9 repelling beads joined by 11 springs into two beads bridged by strands of 1, 2, 4 and 4 springs

Classical beads a to i move in a plane. Each of the springs ab, af, bc, cd, ce, ci, de, df, dg, gh, hi has the energy r²/2, and each of the 36 pairs of beads adds 1/r, r being their distance. Springs can cross. Enclose the lowest energy E₀.

Bounds are rounded outwards (lower ones down, upper ones up), the best c down, and energies in other dimensions up. Unless stated otherwise, gaps come from the printed bounds.

For any w > 0, 1/r ≥ m(w) − wr²/2 with m = (3/2)w^(1/3), and equality at w = 1/r³. Giving each pair a weight w leaves Σ m(w) plus a quadratic form in the positions, with the matrix Ω = L − L(w), where L is the springs' graph Laplacian and L(w) that of the weights. So Ω ⪰ 0 proves E₀ ≥ Σ m(w).

Equal weights. The degrees are 2, 2, 4, 4, 2, 2, 2, 2, 2, and det(λ − L) = λ(λ − 2)(λ − 3)(λ² − 4λ + 2)(λ² − 6λ + 6)(λ² − 7λ + 8). Its lowest nonzero root, 0.5858, must cover the eigenvalue 9w of L(w), so w = 0.06508 (rounded down) and E₀ ≥ 21.72.

Paths. There are 11, 16, 8, 1 pairs at graph distances D = 1, 2, 3, 4. Try w = c/D³. By Cauchy–Schwarz a pair's r² is at most D times the sum of r² along a shortest path, so it loads each spring there by c/D², shared equally among such paths. The loads, divided by c, are
bc ci df dg: 1 + 4/4 + (7/2)/9 + (1/2)/16 = 2.4201
cd: 1 + 4/4 + 2/9 = 2.2222
ab af gh hi: 1 + 2/4 + (3/2)/9 + (1/2)/16 = 1.6979
ce de: 1 + 2/4 + 1/9 = 1.6111
Loads up to 1 keep Ω ⪰ 0, so c ≈ 0.4132. The unrounded c gives m ≈ 1.1172, 0.5586, 0.3724, 0.2793 and E₀ ≥ 24.48. Testing Ω directly allows c = 0.5119, for 26.29.

Free weights. E is convex in the Gram matrix of the beads, so its minimum in 8 dimensions is easy to find, and its unrounded distances give the best w, here rounded down.
pairs | D | r | w | m | r in 2D
ab af gh hi | 1 | 1.218 | 0.553 | 1.2312 | 1.23–1.29
bc ci df dg | 1 | 1.446 | 0.33 | 1.0366 | 1.42–1.54
cd | 1 | 1.253 | 0.508 | 1.1969 | 1.52
ce de | 1 | 1.167 | 0.628 | 1.2845 | 0.88
ac ad ch dh | 2 | 2.286 | 0.0837 | 0.6561 | 2.29–2.40
bd cf cg di | 2 | 2.104 | 0.107 | 0.7121 | 2.23–2.35
be ef eg ei | 2 | 2.161 | 0.099 | 0.6939 | 1.48–2.10
bf gi | 2 | 1.864 | 0.154 | 0.8040 | 1.94–2.08
bi fg | 2 | 2.697 | 0.0509 | 0.5559 | 2.92
ae eh | 3 | 2.663 | 0.0529 | 0.5631 | 1.82–2.61
ag ai bh fh | 3 | 3.578 | 0.0218 | 0.4190 | 3.81–3.82
bg fi | 3 | 3.279 | 0.0283 | 0.4571 | 3.55
ah | 4 | 4.197 | 0.0135 | 0.3572 | 4.44
Ω has the diagonal 0.617, 0.656, 1.823, 1.823, 0.242, 0.656, 0.656, 0.617, 0.656, and exact elimination finds only the positive pivots 0.617, 0.332, 0.693, 1.67, 0.02, 0.006, 0.007, 0.007. So E₀ ≥ 27.87. Weights of 14 digits (0.02 s) give 27.89, and with the best of 150 descents in 2D,
27.89 ≤ E₀ ≤ 28.51.

Relative to the upper bound, the gap is 24% with equal weights, 14% with paths, 7.8% with the best c and 2.2% with free weights. The relaxed optimum spans 3 dimensions (numerically), with Σx² = 16.1, 4.26, 2.09 along its principal axes. The trial has Σx² = 18.5, 5.20. Of the gap, from unrounded values, 9.4% is the quadratic form Ω, and the tangents lose 90.6%, led by the rows of ce (29.6%), be (29.0%) and ae (11.9%). The best energies found in 1D (35.04) and in 3D (27.90) obey the same bound.